A quadrilateral in the magnetic field B = 6

The vertices are (0, 0), (4, 1), (2, 2) and (1, 2). Bound the lowest eigenvalue λ₁ of the continuum (−i∇ − A)², with curl A = B and hard walls.

Bounds, including that on |A|, are rounded outwards (lower ones down, upper ones up). Percentages come from the printed bounds.

The flux is 6×4/2π = 3.82 quanta. Take A = B(0.1x − 0.7y + 0.6, 0.3x − 0.1y − 0.4).

corner | A/B | squared
(0, 0) | (0.6, −0.4) | 0.52
(4, 1) | (0.3, 0.7) | 0.58
(2, 2) | (−0.6, 0) | 0.36
(1, 2) | (−0.7, −0.3) | 0.58

So |A| ≤ 0.762B, and by the triangle inequality no √λₙ moves faster than 0.762 per unit of B. If the bound so carried for level n exceeds Ritz value n − 1, Lehmann–Goerisch restores tight lower bounds below n. Each step thus spends at least one level. At B = 0, where Lehmann–Goerisch starts the chain from Liu's bound on a higher level, 6.2418 ≤ λ₁ ≤ 6.2420. Each row carries one bound to the next field, checks it against the Ritz value below it, and encloses λ₁ there.

at the old B | new B | carried bound | Ritz | λ₁
λ₃₃ ≥ 128.5 | 0.05 | (√128.5 − 0.0381)² ≥ 127.6 | λ₃₂ ≤ 122.7 | 6.241 to 6.243
λ₃₀ ≥ 117.2 | 0.1 | (√117.2 − 0.0381)² ≥ 116.3 | λ₂₉ ≤ 114.9 | 6.242 to 6.243
λ₂₈ ≥ 109.9 | 0.15 | (√109.9 − 0.0381)² ≥ 109.1 | λ₂₇ ≤ 105.0 | 6.242 to 6.244
λ₂₅ ≥ 101.2 | 0.3 | (√101.2 − 0.1143)² ≥ 98.91 | λ₂₄ ≤ 96.59 | 6.246 to 6.247
λ₂₄ ≥ 95.84 | 0.4 | (√95.84 − 0.0762)² ≥ 94.35 | λ₂₃ ≤ 92.06 | 6.249 to 6.251
λ₂₂ ≥ 89.04 | 0.45 | (√89.04 − 0.0381)² ≥ 88.32 | λ₂₁ ≤ 86.34 | 6.252 to 6.253
λ₂₁ ≥ 85.68 | 0.65 | (√85.68 − 0.1524)² ≥ 82.88 | λ₂₀ ≤ 81.62 | 6.263 to 6.264
λ₂₀ ≥ 80.81 | 0.9 | (√80.81 − 0.1905)² ≥ 77.42 | λ₁₉ ≤ 76.47 | 6.282 to 6.283
λ₁₈ ≥ 74.82 | 1.05 | (√74.82 − 0.1143)² ≥ 72.85 | λ₁₇ ≤ 71.69 | 6.297 to 6.298
λ₁₇ ≥ 71.30 | 1.4 | (√71.30 − 0.2667)² ≥ 66.86 | λ₁₆ ≤ 66.06 | 6.340 to 6.341
λ₁₆ ≥ 65.77 | 1.5 | (√65.77 − 0.0762)² ≥ 64.53 | λ₁₅ ≤ 64.00 | 6.355 to 6.356
λ₁₅ ≥ 63.63 | 1.75 | (√63.63 − 0.1905)² ≥ 60.62 | λ₁₄ ≤ 60.26 | 6.395 to 6.397
λ₁₄ ≥ 59.84 | 2 | (√59.84 − 0.1905)² ≥ 56.92 | λ₁₃ ≤ 56.68 | 6.442 to 6.443
λ₁₃ ≥ 56.19 | 2.3 | (√56.19 − 0.2286)² ≥ 52.81 | λ₁₂ ≤ 52.36 | 6.507 to 6.508
λ₁₂ ≥ 52.14 | 2.7 | (√52.14 − 0.3048)² ≥ 47.83 | λ₁₁ ≤ 47.27 | 6.606 to 6.607
λ₁₁ ≥ 47.16 | 2.85 | (√47.16 − 0.1143)² ≥ 45.60 | λ₁₀ ≤ 45.00 | 6.647 to 6.649
λ₁₀ ≥ 44.94 | 3.15 | (√44.94 − 0.2286)² ≥ 41.92 | λ₉ ≤ 41.26 | 6.736 to 6.737
λ₉ ≥ 41.19 | 3.55 | (√41.19 − 0.3048)² ≥ 37.37 | λ₈ ≤ 36.79 | 6.868 to 6.869
λ₈ ≥ 36.75 | 3.85 | (√36.75 − 0.2286)² ≥ 34.03 | λ₇ ≤ 33.70 | 6.976 to 6.978
λ₇ ≥ 33.67 | 4.4 | (√33.67 − 0.4191)² ≥ 28.98 | λ₆ ≤ 28.75 | 7.196 to 7.197
λ₆ ≥ 28.71 | 4.9 | (√28.71 − 0.381)² ≥ 24.77 | λ₅ ≤ 24.44 | 7.419 to 7.420
λ₅ ≥ 24.40 | 5.25 | (√24.40 − 0.2667)² ≥ 21.83 | λ₄ ≤ 21.65 | 7.588 to 7.589
λ₄ ≥ 21.61 | 6 | (√21.61 − 0.5715)² ≥ 16.62 | λ₃ ≤ 16.04 | 7.98254 to 7.98266

After 23 steps with 631 quintic functions (8.1 s), 7.98254 ≤ λ₁ ≤ 7.98266, a width of 0.0069% of the magnetic shift, which is about 7.98266 − 6.2418 = 1.74086. Also 11.48 ≤ λ₂ ≤ 11.49 and 16.03 ≤ λ₃ ≤ 16.04. The Landau bound λ₁ ≥ B reaches 75% of λ₁, and the diamagnetic bound, which is the field-free 6.2418, reaches 78%. Uncertified, the field-free state has the position covariance C ≈ [0.171, 0.0187; 0.0187, 0.0806], so its shift B² det C/tr C ≈ 1.92 in the best linear gauge is 1.10 times the true one.